Band bottom of a hexagonal array of quantum dots with plane group p6

A particle in the infinite continuum has H = −∇²/(4π²) + V. The cell is spanned by two unit vectors 120° apart. With centres in fractional coordinates, V = −30 in discs of radius 0.08 centred at (1/6, 1/2), (1/3, 5/6), (1/2, 1/3), (1/2, 2/3), (2/3, 1/6) and (5/6, 1/2); and V = 0 elsewhere. Bound its least energy E₀.

Bounds are rounded outwards (lower ones down, upper ones up), and each term in a sum's upper bound is rounded up. Percentage widths come from the printed numbers.

The discs fill f = 6×π×0.08²/(√3/2) ≈ 0.1393 of the cell. So ⟨V⟩ ≈ −4.179, its variance is σ² ≈ 107.9, and −30 ≤ E₀ ≤ −4.17. Wave vectors are listed in the reciprocal basis, so exp(2πi G·r) is periodic for integers G = (h, j), and |G|² = (4/3)[h² + hj + j²]. The ground state is periodic, and every wave but the constant has kinetic energy t = |G|² ≥ 4/3. Temple's bound fails, since 4/3 − 30 doesn't exceed ⟨V⟩. Capping all those t at 4/3 lowers H to 4/3 + V minus 4/3 times the projector on the constant. So E is a lower bound if 4/3 + V − E is positive, with harmonic mean at least 4/3. At E = −28.86 that mean is 1/(0.1393/(4/3 − 1.14) + 0.8607/(4/3 + 28.86)) ≈ 1.335.

The Fourier coefficients are V(G) = V f F S, where F = 2J₁(x)/x at x = 2π|G| × radius, and S is the mean of exp(−2πi G·r) over the centres. Let w sum |V(G)|² over a set of equivalent G, so that by Parseval the w total σ². Among the first shells, it vanishes for (2, 0). Off the constant, H ≥ t − 30, so by the Schur complement any E below −86/3 with Σ w/(t − 30 − E) ≤ ⟨V⟩ − E is a lower bound. Try E = −29.3, with F and w calculated from unrounded values:

G | count | t | x | F | S | w | w/(t − 0.7) ≤
(1, 0) | 6 | 4/3 | 0.58 | 0.958 | −0.333 | 10.696 | 16.889
(1, 1) | 6 | 4 | 1.01 | 0.879 | 0.167 | 2.25 | 0.682
(1, 2) | 6 | 28/3 | 1.54 | 0.733 | 0.667 | 25.01 | 2.897
(2, 1) | 6 | 28/3 | 1.54 | 0.733 | −0.333 | 6.252 | 0.725
(3, 0) | 6 | 12 | 1.74 | 0.666 | −0.333 | 5.16 | 0.457
(2, 2) | 6 | 16 | 2.01 | 0.573 | −0.5 | 8.600 | 0.563
(1, 3) | 6 | 52/3 | 2.09 | 0.544 | −0.333 | 3.4433 | 0.208
(3, 1) | 6 | 52/3 | 2.09 | 0.544 | 0.667 | 13.773 | 0.829

The remaining 32.72, or 30% of σ², has t ≥ 64/3 and adds at most 1.586. The total, 24.836, is under ⟨V⟩ − E ≥ 25.121, so E₀ ≥ −29.3, which is worse than −28.86.

In real space, cut out a disc of radius 0.144 around each dot, with a free (Neumann) wall, which can only lower the energy. These don't overlap, and H ≥ 0 between them. At E = −18.61 the radial solution J₀(qr) has q ≈ 21.205, no node, and u′/u ≈ −30.61 at r = 0.08. The outer solution, with decay rate 27.105 and no slope at the wall, has the lower value −30.66 there. Joined, they make a positive u with Hu ≥ Eu, so E₀ ≥ −18.61, which is better than −28.86.

Now keep all waves below t = Λ, and write [g] for a function's matrix in them. Schur's bound subtracts ([V²] − [V]²)/(Λ − 30 − E) from [V]. Capping the kinetic energy at Λ replaces [V] by [1/(Λ + V − E)]⁻¹ − Λ + E, since a positive g is at least [1/g]⁻¹. Either way, E is a lower bound if t plus that matrix has no eigenvalue below E.

waves | Λ | Ritz (upper) | Schur | capped | width/(⟨V⟩ − E₀) | time
1 | 4/3 | −4.17 | −32.48 | −28.86 | 175% | 4 ms
7 | 4 | −6.74 | −32.80 | −26.87 | 143% | 5 ms
19 | 28/3 | −9.16 | −30.84 | −23.52 | 102% | 7 ms
73 | 28 | −17.27 | −22.76 | −19.55 | 16% | 14 ms
199 | 76 | −18.18 | −18.75 | −18.64 | 3.3% | 69 ms
595 | 676/3 | −18.295 | −18.394 | −18.387 | 0.65% | 0.8 s

So −18.387 ≤ E₀ ≤ −18.295. The table's percentages take ⟨V⟩ − E₀ as 14.116. From 73 waves on, the width falls about as Λ^−1.5. The Ritz state has kinetic energy 7.6, and 86% of its weight in the discs, which fill 14%.

Second-order perturbation theory has Σw/t ≈ 8.022 + 0.563 + 2.680 + 0.670 + 0.430 + 0.538 + 0.199 + 0.795, plus at most 1.534. Its energy, in [−19.61, −18.07], isn't placed on either side of E₀ by these bounds.

At other strengths:

V scaled by | ⟨V⟩ | capped, one wave | E₀ from 199 waves
−1 | 4.18 | 0.17 | [0.683, 0.698]
0.25 | −1.04 | −6.39 | [−2.172, −2.135]
1 | −4.18 | −28.86 | [−18.64, −18.18]
4 | −16.72 | −118.86 | [−105.1, −103.0]